Handy–Bessis bounds for the well x⁶ + x² − 4x

A particle on the whole line has H = p² + V, with V = x⁶ + x² − 4x and ħ = 2m = 1. Bound the lowest level, E₀.

Bounds, including derived ones, are rounded outwards (lower ones down, upper ones up). Widths come from the printed numbers.

The lowest state has no node, so μₜ = ∫xᵗψ dx are the moments of a positive measure. For a test function h, (H − E)h = R with
  R = −h″ + (x⁶ + x² − 4x − E)h.
At E = E₀, ∫Rψ dx = 0. Taking h = xᵗ gives
  μₜ₊₆ + μₜ₊₂ − 4μₜ₊₁ − Eμₜ − t(t − 1)μₜ₋₂ = 0
With μ₀ = 1, in terms of E, μ₁, μ₂, μ₃, μ₄ and μ₅,
  μ₆ = E + 4μ₁ − μ₂
  μ₇ = Eμ₁ + 4μ₂ − μ₃
  μ₈ = 2 + Eμ₂ + 4μ₃ − μ₄
  μ₉ = 6μ₁ + Eμ₃ + 4μ₄ − μ₅

Their Hankel matrix must be positive. For instance,
  μ₄μ₆ − μ₅² = Eμ₄ + 4μ₁μ₄ − μ₂μ₄ − μ₅² ≥ 0
  μ₆μ₈ − μ₇² = 2E + 8μ₁ − 2μ₂ + E²μ₂ + 4Eμ₃ − Eμ₄ − E²μ₁² − 4Eμ₁μ₂ + 16μ₁μ₃ + 2Eμ₁μ₃ − 4μ₁μ₄ − 16μ₂² − Eμ₂² + 4μ₂μ₃ + μ₂μ₄ − μ₃² ≥ 0
Where that fails, some h has R > 0, which the integral above forbids at E₀. At E = −1.3,
  h = x⁴ − 3x³ + 2x + 5
  h″ = 12x² − 18x
  R = x¹⁰ − 3x⁹ + 2x⁷ + 6x⁶ − 7x⁵ + 13.3x⁴ − 1.9x³ − 15x² + 0.6x + 6.5
R is positive, with minimum 1.2 at x ≈ 0.828. As h > 0 too, the local energy E + R/h exceeds E, and E₀ > −1.3 (Barta).
At E = 2,
  h = x⁶ − 3x⁵ − 5x⁴ + 14x³ + 17x² − 20x − 20
  h″ = 30x⁴ − 60x³ − 60x² + 84x + 34
  R = x¹² − 3x¹¹ − 5x¹⁰ + 14x⁹ + 18x⁸ − 27x⁷ − 15x⁶ + 40x⁵ − 59x⁴ − 56x³ + 86x² + 36x + 6
R is positive, with minimum 2.6 at x ≈ −0.186. Here h changes sign at x ≈ −0.863 and 1.54. Kept only where h < 0, so that hR < 0, the test function is a trial state of energy below E, so E₀ < 2.
The table has the best bounds found as more moments are used, each with an exactly checked h. Diagonalization guides the search for E. The interval's width is relative to the first excitation energy, E₁ − E₀ ≈ 4.54.

moments up to | matrix size | E₀ | width | seconds
x⁶ | 4 | ≥ −2.4 | — | 0.02
x⁸ | 5 | ≥ −2.4 | — | 0.02
x¹⁰ | 6 | ≥ −0.9 | — | 0.02
x¹² | 7 | [−0.11, 1.6] | 0.38 | 0.03
x¹⁴ | 8 | [−0.05, 0.47] | 0.11 | 0.04
x¹⁶ | 9 | [0.23, 0.46] | 0.051 | 0.04
x²⁰ | 11 | [0.304, 0.343] | 0.0086 | 0.06
x²⁴ | 13 | [0.3303, 0.3361] | 0.0013 | 0.09
x²⁸ | 15 | [0.33179, 0.33256] | 1.7×10⁻⁴ | 0.1
x³² | 17 | [0.33206, 0.332176] | 2.6×10⁻⁵ | 0.2
x⁴⁰ | 21 | [0.3321453, 0.3321474] | 4.6×10⁻⁷ | 0.4

Any positive factor may multiply both the measure and the test function, which changes the recursion. With moments up to x¹⁶, and factors scaled to the diagonalized state's size:

factor | E₀ | width
exp(−0.2x²) | [0.22, 0.40] | 0.040
exp(−0.5x²) | [0.24, 0.365] | 0.028
exp(−1.4x²) | [0.302, 0.376] | 0.016
exp(−0.1x⁴) | [0.313, 0.344] | 0.0068
exp(−0.3x⁴) | ≤ 0.46 | —
exp(−0.7x⁴) | ≤ 0.44 | —

With the factor exp(−0.1x⁴),
  R = −h″ + 0.8x³h′ + (0.84x⁶ + 2.2x² − 4x − E)h
  0.84μₜ₊₆ + 0.2(4t + 11)μₜ₊₂ − 4μₜ₊₁ − Eμₜ − t(t − 1)μₜ₋₂ = 0
At E = 0.27,
  h = x⁸ − 10x⁷ + 16x⁶ + 80x⁵ − 60x⁴ − 310x³ − 70x² + 467x + 433
  h′ = 8x⁷ − 70x⁶ + 96x⁵ + 400x⁴ − 240x³ − 930x² − 140x + 467
  h″ = 56x⁶ − 420x⁵ + 480x⁴ + 1600x³ − 720x² − 1860x − 140
  R = 0.84x¹⁴ − 8.4x¹³ + 13.44x¹² + 67.2x¹¹ − 41.8x¹⁰ − 342.4x⁹ + 92.93x⁸ + 826.98x⁷ − 340.6x⁶ − 787.6x⁵ + 510.2x⁴ + 164.7x³ − 176.5x² + 1.91x + 23.09
R is positive, with minimum 1.4 at x ≈ −0.441. Also h > 0, so E₀ > 0.27.
At E = 0.36,
  h = x⁸ + 2x⁷ − 10x⁶ − 26x⁵ + 28x⁴ + 115x³ + 27.6x² − 183x − 162
  h′ = 8x⁷ + 14x⁶ − 60x⁵ − 130x⁴ + 112x³ + 345x² + 55.2x − 183
  h″ = 56x⁶ + 84x⁵ − 300x⁴ − 520x³ + 336x² + 690x + 55.2
  R = 0.84x¹⁴ + 1.68x¹³ − 8.4x¹² − 21.84x¹¹ + 32.12x¹⁰ + 108.2x⁹ − 55.176x⁸ − 275.64x⁷ + 66.72x⁶ + 342.36x⁵ − 65.2x⁴ − 180.8x³ + 29.664x² + 23.88x + 3.12
R is positive, with minimum 0.19 at x ≈ 0.810. Here h changes sign at x ≈ −1.43 and 2.07, so E₀ < 0.36.

moments up to | E₀ with this factor | width | seconds
x⁶ | ≥ −1.7 | — | 0.02
x⁸ | [−1.6, 6.8] | 1.9 | 0.04
x¹⁰ | [−0.4, 2.9] | 0.73 | 0.04
x¹² | [0.17, 0.73] | 0.12 | 0.04
x¹⁴ | [0.287, 0.353] | 0.015 | 0.06
x¹⁶ | [0.313, 0.344] | 0.0068 | 0.07
x²⁰ | [0.3288, 0.3345] | 0.0013 | 0.07
x²⁴ | [0.33206, 0.33227] | 4.6×10⁻⁵ | 0.1
x²⁸ | [0.332127, 0.332156] | 6.4×10⁻⁶ | 0.2
x³² | [0.3321451, 0.3321476] | 5.5×10⁻⁷ | 0.2
x⁴⁰ | [0.33214636, 0.33214639] | 6.6×10⁻⁹ | 0.4

E₀ is concave in the coefficient of x⁶ in V, with slope ⟨x⁶⟩. The same method gives E₀ ≥ 0.2879181 at 0.93 and E₀ ≥ 0.3733874 at 1.07. The chords to E₀ ≤ 0.33214639 at 1 put ⟨x⁶⟩ in [0.589, 0.632], and diagonalization gives 0.609.

Perturbation theory about the oscillator 7.84x², whose lowest state is exp(−1.4x²), multiplies that state by 1 + h₁ + h₂ + …, with
  h₁ = (470400x + 374067x² − 26250x⁴ − 19600x⁶)/658560
Its partial sums, of the terms as rounded, compare with the best bounds on E₀ as follows.

order | energy term | sum | (sum − nearer bound)/(E₁ − E₀)
0 and 1 | ≈ 1.6640 | 1.6640 | 0.29
2 | ≈ −0.6851 | 0.9789 | 0.14
3 | ≈ −0.3933 | 0.5856 | 0.056
4 | ≈ −0.2114 | 0.3742 | 0.0093
5 | ≈ −0.0825 | 0.2917 | −0.0089
6 | ≈ −0.0352 | 0.2565 | −0.017

Let E* be the lowest level for V = x⁶ + x² − 2x. With test functions exp(−0.1x⁴) h,
  R = −h″ + 0.8x³h′ + (0.84x⁶ + 2.2x² − 2x − E)h
  0.84μₜ₊₆ + 0.2(4t + 11)μₜ₊₂ − 2μₜ₊₁ − Eμₜ − t(t − 1)μₜ₋₂ = 0
  μ₆ = (25E + 50μ₁ − 55μ₂)/21
  μ₇ = (25Eμ₁ + 50μ₂ − 75μ₃)/21
  μ₈ = (50 + 25Eμ₂ + 50μ₃ − 95μ₄)/21
At E = 0.8,
  h = x⁶ + 10x⁵ + 100x⁴ − 200x³ − 400x² + 300x + 800
  h′ = 6x⁵ + 50x⁴ + 400x³ − 600x² − 800x + 300
  h″ = 30x⁴ + 200x³ + 1200x² − 1200x − 800
  R = 0.84x¹² + 8.4x¹¹ + 84x¹⁰ − 168x⁹ − 329x⁸ + 312x⁷ + 1191.2x⁶ − 1128x⁵ − 1230x⁴ + 1660x³ + 280x² − 640x + 160
R is positive, with minimum 17 at x ≈ 0.401. Also h > 0, so E* > 0.8.
At E = 1.3,
  h = x⁶ − 3x⁵ − 5x⁴ + 13.4x³ + 19x² − 20.6x − 29.7
  h′ = 6x⁵ − 15x⁴ − 20x³ + 40.2x² + 38x − 20.6
  h″ = 30x⁴ − 60x³ − 60x² + 80.4x + 38
  R = 0.84x¹² − 2.52x¹¹ − 4.2x¹⁰ + 11.256x⁹ + 22.96x⁸ − 37.904x⁷ − 47.248x⁶ + 75.54x⁵ + 21.9x⁴ − 57.22x³ + 11.16x² + 5.78x + 0.61
R is positive, with minimum 0.18 at x ≈ −0.129. Here h changes sign at x ≈ −1.23 and 1.97, so E* < 1.3.
Moments up to x⁴⁰ put E* in [1.13941704, 1.13941707], and E* − E₀ in [0.80727065, 0.80727071].